Building Bazley's bound for ¹A₁, ³A₁ and ³B₂ in HeH₅⁵⁺ (triangle with its midpoints, R = 2 bohr)

Two electrons move in the continuum around fixed nuclei: He, H(1) and H(2) form an equilateral triangle of side 2R, and H(3), H(4) and H(5) are the midpoints of the sides opposite them, in that order, where R = 2. In atomic units Ĥ = h₁ + h₂ + 1/r₁₂, with h = −∇²/2 − 2/r_He − 1/r_H(1) − 1/r_H(2) − 1/r_H(3) − 1/r_H(4) − 1/r_H(5). Energies omit the nuclear repulsion, 7·1/2 + 2·2/2 + 2·1/3.464 + 2/3.464 + 1/4 + 2·2/4 ≈ 7.905. The point group is C2v, with He at (0, 0, 1.98), H(1) at (0, 2.00, −1.48), H(3) at (0, 0, −1.48) and H(4) at (0, −1.00, 0.25) and the others placed by symmetry. In each of the sectors ¹A₁ (totally symmetric), ³A₁ and ³B₂ (transforming like y), the levels are E₀ ≤ E₁ ≤ …, with each multiplet counted once. Which configurations carry the lower bound on E₀?

Bounds are rounded outwards (lower ones down, upper ones up). Gaps and percentages come from the printed numbers.

The states of h below −1.22 are counted by the eigenvalues above 1 of its Birman–Schwinger kernel. Expanding that in 1710 Sturmians, with a bound on the rest, shows that eigenvalue number 24 is at most 0.982, so there are only 23: 10×a₁ + 6×b₂ + 5×b₁ + 2×a₂. Gaussian orbitals |i⟩ approximate those, and b₁ + 3×a₁ + a₂ + b₂ more, marked °, allow for correlation. Bounds on their residuals prove h ≥ Σ eᵢ|i⟩⟨i| − 1.22(1 − P), where P projects on all 29. These are the main ones used below, with their radius about the centre of charge, their mean inverse distance from each kind of centre (which shows where they sit) and their e:

orbital | √⟨r²⟩ | ⟨1/r_He⟩ | ⟨1/r_H(1)⟩ | ⟨1/r_H(3)⟩ | ⟨1/r_H(4)⟩ | e
1a₁ | 1.91 | 1.73 | 0.28 | 0.34 | 0.60 | −3.886
2a₁ | 1.61 | 0.69 | 0.44 | 0.76 | 0.74 | −3.337
1b₂ | 1.83 | 0.43 | 0.49 | 0.50 | 0.82 | −2.866
3a₁ | 1.95 | 0.54 | 0.47 | 0.89 | 0.63 | −2.666
2b₂ | 2.4 | 0.41 | 0.61 | 0.47 | 0.53 | −2.296
4a₁ | 2.5 | 0.30 | 0.64 | 0.62 | 0.47 | −2.199
5a₁ | 3.0 | 0.51 | 0.31 | 0.32 | 0.40 | −1.817
3b₂ | 2.8 | 0.51 | 0.35 | 0.35 | 0.52 | −1.770
6a₁ | 2.8 | 0.47 | 0.35 | 0.47 | 0.45 | −1.752
11a₁° | 2.9 | 0.82 | 0.37 | 0.38 | 0.58 | −1.076
12a₁° | 3.0 | 0.88 | 0.27 | 0.39 | 0.54 | −1.007

Without repulsion a configuration has its bare energy, the sum of its e. A state with an electron outside P is only known to lie above −3.886 − 1.22 = −5.106, a ceiling on every bound from these orbitals. Bazley's projection restores part of the repulsion: by Cauchy–Schwarz, 1/r₁₂ is at least the operator that is (Q r₁₂ Q)⁻¹ on a set Q of configurations and 0 elsewhere, so that replacement lowers every level. A bound is set either by an eigenvalue of the matrix inside Q or by something left outside. Q starts from the lowest configuration. Each later step adds the lowest one outside if that holds the bound down, and otherwise the one that gains most at that step. The first few give a certificate: with their bare energies D on a diagonal and a rounded matrix M ≥ Q r₁₂ Q, completing squares in D + M⁻¹ − x leaves as many negative ones as there are eigenvalues below x. That is done with the exact M⁻¹ and shown rounded, without terms under 0.0005, and rounding M and x can leave it a little below the table's row for the same configurations. The conclusions use each table's last row, and not these short certificates.

¹A₁ has 13·14/2 (a₁⊗a₁) + 7·8/2 (b₂⊗b₂) + 6·7/2 (b₁⊗b₁) + 3·4/2 (a₂⊗a₂) = 146 configurations. From above, 128 correlated Gaussians give −6.9772, which leaves 0.7948 to recover from bare (1a₁)².

added to Q | its bare energy | bound set by | E₀ ≥ | recovered
(1a₁)² | −3.886 − 3.886 = −7.772 | 1a₁ 2a₁ | −7.223 | 69.1%
1a₁ 2a₁ | −3.886 − 3.337 = −7.223 | Q's matrix | −7.055 | 90.2%
1a₁ 5a₁ | −3.886 − 1.817 = −5.703 | Q's matrix | −7.047 | 91.2%
(2a₁)² | −3.337 − 3.337 = −6.674 | Q's matrix | −7.040 | 92.1%
1a₁ 12a₁° | −3.886 − 1.007 = −4.893 | Q's matrix | −7.036 | 92.6%
(1b₂)² | −2.866 − 2.866 = −5.732 | Q's matrix | −7.033 | 93.0%
2a₁ 3a₁ | −3.337 − 2.666 = −6.003 | Q's matrix | −7.031 | 93.2%
all 146 |  | Q's matrix | −7.008 | 96.1%

For the first three, with x = −7.048:

rows of M | rows of M⁻¹, to four decimals | diagonal of D + M⁻¹ − x
1.339  −0.456  −0.248 | 0.8197  0.1746  0.0725 | 0.0957
−0.456  2.129  0.028 | 0.1746  0.5070  0.0106 | 0.3320
−0.248  0.028  2.737 | 0.0725  0.0106  0.3718 | 1.7168

The quadratic form is about 1.717(v₃ + 0.042v₁ + 0.006v₂)² + 0.332(v₂ + 0.525v₁)² + 0.0013v₁². Outside Q nothing is below (2a₁)² at −6.674, so E₀ ≥ −7.048, against the table's −7.047.

³A₁ has 13·12/2 (a₁⊗a₁) + 7·6/2 (b₂⊗b₂) + 6·5/2 (b₁⊗b₁) + 3·2/2 (a₂⊗a₂) = 117 configurations. From above, 128 correlated Gaussians give −6.8069, which leaves 0.4161 to recover from bare 1a₁ 2a₁.

added to Q | its bare energy | bound set by | E₀ ≥ | recovered
1a₁ 2a₁ | −3.886 − 3.337 = −7.223 | Q's matrix | −6.841 | 91.8%
1a₁ 3a₁ | −3.886 − 2.666 = −6.552 | Q's matrix | −6.833 | 93.7%
2a₁ 3a₁ | −3.337 − 2.666 = −6.003 | Q's matrix | −6.828 | 94.9%
2a₁ 6a₁ | −3.337 − 1.752 = −5.089 | Q's matrix | −6.825 | 95.7%
2a₁ 5a₁ | −3.337 − 1.817 = −5.154 | Q's matrix | −6.824 | 95.9%
2a₁ 11a₁° | −3.337 − 1.076 = −4.413 | Q's matrix | −6.823 | 96.1%
1a₁ 4a₁ | −3.886 − 2.199 = −6.085 | Q's matrix | −6.822 | 96.4%
all 117 |  | Q's matrix | −6.816 | 97.8%

For the first three, with x = −6.829:

rows of M | rows of M⁻¹, to four decimals | diagonal of D + M⁻¹ − x
2.62  −0.58  −0.39 | 0.4061  0.0768  0.0501 | 0.0121
−0.58  2.86  0.32 | 0.0768  0.3689  −0.0330 | 0.6459
−0.39  0.32  2.67 | 0.0501  −0.0330  0.3858 | 1.2118

The quadratic form is about 1.212(v₃ + 0.041v₁ − 0.027v₂)² + 0.645(v₂ + 0.121v₁)² + 0.0006v₁². Outside Q nothing is below 1a₁ 4a₁ at −6.085, so E₀ ≥ −6.829, against the table's −6.828.

³B₂ has 13·7 (a₁⊗b₂) + 6·3 (b₁⊗a₂) = 109 configurations. From above, 128 correlated Gaussians give −6.3378, which leaves 0.4142 to recover from bare 1a₁ 1b₂.

added to Q | its bare energy | bound set by | E₀ ≥ | recovered
1a₁ 1b₂ | −3.886 − 2.866 = −6.752 | Q's matrix | −6.371 | 92.0%
1a₁ 2b₂ | −3.886 − 2.296 = −6.182 | Q's matrix | −6.364 | 93.7%
2a₁ 2b₂ | −3.337 − 2.296 = −5.633 | Q's matrix | −6.362 | 94.2%
1b₂ 4a₁ | −2.866 − 2.199 = −5.065 | Q's matrix | −6.360 | 94.6%
1b₂ 5a₁ | −2.866 − 1.817 = −4.683 | Q's matrix | −6.358 | 95.1%
1a₁ 3b₂ | −3.886 − 1.770 = −5.656 | Q's matrix | −6.357 | 95.4%
1b₂ 6a₁ | −2.866 − 1.752 = −4.618 | Q's matrix | −6.357 | 95.4%
all 109 |  | Q's matrix | −6.348 | 97.5%

For the first three, with x = −6.364:

rows of M | rows of M⁻¹, to four decimals | diagonal of D + M⁻¹ − x
2.63  −0.62  −0.26 | 0.4014  0.0768  0.0311 | 0.0134
−0.62  3.14  0.25 | 0.0768  0.3355  −0.0233 | 0.5175
−0.26  0.25  2.74 | 0.0311  −0.0233  0.3700 | 1.1010

The quadratic form is about 1.101(v₃ + 0.028v₁ − 0.021v₂)² + 0.517(v₂ + 0.150v₁)² + 0.0009v₁². Outside Q nothing is below 2a₁ 1b₂ at −6.203, so E₀ ≥ −6.364, against the table's −6.362.

Taking out of the full Q every configuration with an orbital of one symmetry lowers the bounds by:

orbitals | ¹A₁ | ³A₁ | ³B₂
a₁ | 0.764 (to bare (1a₁)²) | 0.407 (to bare 1a₁ 2a₁) | 0.404 (to bare 1a₁ 1b₂)
b₂ | 0.006 | 0.001 | 0.404 (to bare 1a₁ 1b₂)
b₁ | 0.004 | 0.001 | 0.001
a₂ | under 0.001 | under 0.001 | 0.001

The full bounds took 59 s. In the vector that attains each (uncertified), the slack comes from the projected repulsion and from replacing h by e. Those two parts reach from the unrounded bound up to that vector's own true energy, and so need not add up to the gap to the Gaussians' upper bound. That gap is also given relative to the ionization energy (the ion's ground energy, from a separate trial function, less this level's upper bound: −3.884 + 6.977 = 3.093 for ¹A₁, −3.884 + 6.806 = 2.922 for ³A₁, −3.884 + 6.337 = 2.453 for ³B₂).

sector | leading weights | true − projected repulsion | ⟨h₁ + h₂⟩ − bare | gap
¹A₁ | (1a₁)² 0.737, 1a₁ 2a₁ 0.238, (2a₁)² 0.014 | 0.6352 − 0.5996 = 0.0356 | 0.0051 | 0.0308 (1.0%)
³A₁ | 1a₁ 2a₁ 0.977, 1a₁ 3a₁ 0.018, 2a₁ 3a₁ 0.0026 | 0.3939 − 0.3895 = 0.0044 | 0.0047 | 0.0091 (0.31%)
³B₂ | 1a₁ 1b₂ 0.968, 1a₁ 2b₂ 0.027, 2a₁ 2b₂ 0.0011 | 0.3891 − 0.3832 = 0.0059 | 0.0048 | 0.0102 (0.42%)